Bosons with pair hopping on the square bilayer at filling 1

Each site of the infinite square bilayer (one layer directly above the other) holds any number of bosons, n = b†b. A site has 4 in-plane bonds and 1 interlayer bond.
H = −Σ_in-plane K_ij − 3 Σ_interlayer K_ij + Σ u_i, with K_ij = b_i†b_j + b_i†²b_j² + h.c. and u = 20n(n − 1).
Bound e, the lowest energy per site at mean density ⟨n⟩ = 1.

Bounds and percentage ranges are rounded outwards (lower ends down, upper ends up). Gaps and other percentages come from the printed numbers.

Anderson's bound writes H as a sum of overlapping cluster Hamiltonians h, each at least its lowest level. A chemical potential handles the density: replacing u by v = u − n shifts e by −1. Each h conserves N = Σ n, so small N can be diagonalized (levels at or near the minimum are rounded down, to certified floors). For the tail of large N, h is bounded by a sum of one-site floors, since K_ij ≤ κ_i + κ_j with κ = n².
An in-plane bond has h = −K₁₂ + (1/7)(v₁ + v₂). On |1, 1⟩, |2, 0⟩ (symmetrized) it is [−2/7, −2; −2, 24/7]. For N = 0…2 the lowest levels are 0, −1.143, −1.1579. For whole n the floor is (13/7)n² − 3n ≥ 3n − 32/7 on each end, so h ≥ 3N − 64/7, which is at least −0.1429 from N = 3 on.
An interlayer bond has 3 times the h of an in-plane bond.
So e ≥ 1 + 2 × (−1.1579) + 1/2 × (−3.4737) ≥ −3.053.

For the star of bonds around a site, let h be 0.66u − 9.56n at the centre, plus the mean of 0.16u − 0.53n − 2K over its 4 in-plane neighbours, plus 0.18u − 1.85n − 1.5K for its interlayer neighbour. For N = 0…9 the lowest levels are 0, −9.94, −12.2, −12.657, −12.995, −13.192, −13.1972, −12.563, −11.702, −10.61, and none is below −9.260 from there to N = 17. For whole n the floor is 9.7n² − 22.76n ≥ n − 14.06 on the centre, 0.3n² − 0.9325n ≥ n − 3.0975 on each of 4 tips and 2.1n² − 5.45n ≥ n − 4.5 on one tip, so h ≥ N − 30.95, which is at least −12.95 from N = 18 on. The stars add up to H with u replaced by u − 11.94n, so e ≥ 11.94 − 13.1972 ≥ −1.258.

Trial states bound e from above. The best Gutzwiller product of one-site states that was found has probabilities P(0), P(1), … ≈ 0.031, 0.939, 0.029, 0.001, <0.001, … with |⟨b⟩| = 0.41. From its unrounded amplitudes, on-site energy 1.2902 and hopping −1.305 give e ≤ −0.014. Products of clusters of 2 sites, holding all the interlayer bonds, give −0.513. Those of 4 sites, holding 1/4 of the in-plane bonds and all the interlayer bonds, give −0.581. A pair gas starts from n = 1 everywhere, with energy 0. Exciting a bond to (|2, 0⟩ + |0, 2⟩)/√2 costs Δ = 40, with matrix element τ = 2 and 6 on in-plane and interlayer bonds. Let ψ be the square root of a distribution that excites disjoint bonds with weight y² each, y = 0.047 and 0.14. As ψ ≥ 0 and no off-diagonal element of H is positive, other hops can be dropped, and a bond that is excited with probability w adds at most w(Δ − 2τ/y). The monomer–dimer recursion gives w ≥ 0.00209450 and 0.0189024. With 2 and 1/2 bonds per site that adds at most −0.62100, so e ≤ −0.621.

In the table, a cluster's bonds first have equal weights within a class, each with its share of its ends. Then each u, n and bond gets its own weight. The chemical potential is optimized for every entry. Sectors up to the listed N are certified one by one, on symmetric states, which hold the lowest level by Perron–Frobenius. Gaps from the reweighted bounds to −0.621 are relative to T = 1.17, the size of the retained hopping energy in the pair gas.
clusters | sites | N ≤ | states in the largest sector | e ≥ (equal) | e ≥ (reweighted) | gap | seconds
bonds | 2, 2 | 24 | 13 | −3.053 | −3.053 | 208% | 0.2
4-rings | 4, 4 | 8 | 45 | −1.861 | −1.767 | 98% | 0.2
stars | 6 | 17 | 2123 | −1.397 | −1.258 | 54% | 2

Once averaged over the lattice's symmetries, a state has the same ⟨n⟩, ⟨u⟩ and ⟨K⟩ throughout each class, and reweighting exploits that. The optimum of the equally weighted stars has these uncertified averages:
part | averages | its best share of the class's u or K
α: 1 site of degree 5 | ⟨n⟩ = 1.00, ⟨u⟩ = 2.86 | 0.66
β: 4 sites of degree 1 | ⟨n⟩ = 1.00, ⟨u⟩ = 1.19 | 0.16
γ: 1 site of degree 1 | ⟨n⟩ = 1.01, ⟨u⟩ = 2.61 | 0.18
4 in-plane bonds α–β | ⟨K⟩ = 0.84 | 1.00
1 interlayer bond α–γ | ⟨K⟩ = 1.37 | 1.00
After reweighting, ⟨u⟩ = 2.56 on sites, ⟨K⟩ = 0.96 on in-plane bonds and ⟨K⟩ = 1.26 on interlayer bonds. Leaving the weights of n or of u unoptimized gives −1.300 or −1.394. With all weights free, also making equivalent sites agree on every P(n) up to n = 4 gives −1.256. At the reweighted optimum (−1.258) the 6-site cluster has N = 6. Thus −1.256 ≤ e ≤ −0.621, and the Gutzwiller bound is too high by 51% to 107% of T.

With the hopping scaled by s, using reweighted stars:
s | e ≥ | Gutzwiller e ≤ | its largest |⟨b⟩|
1/4 | −0.046 (limited by the tail) | 0.000 | 0
1/2 | −0.208 | 0.000 | 0
3/4 | −0.560 | 0.000 | 0
5/4 | −2.547 | −1.176 | 0.84
As e is concave in s, the true hopping energy at s = 1 is at least (−2.547 + 0.621)/0.25 = −7.704 and at most (−0.621 + 0.208)/0.5 = −0.826.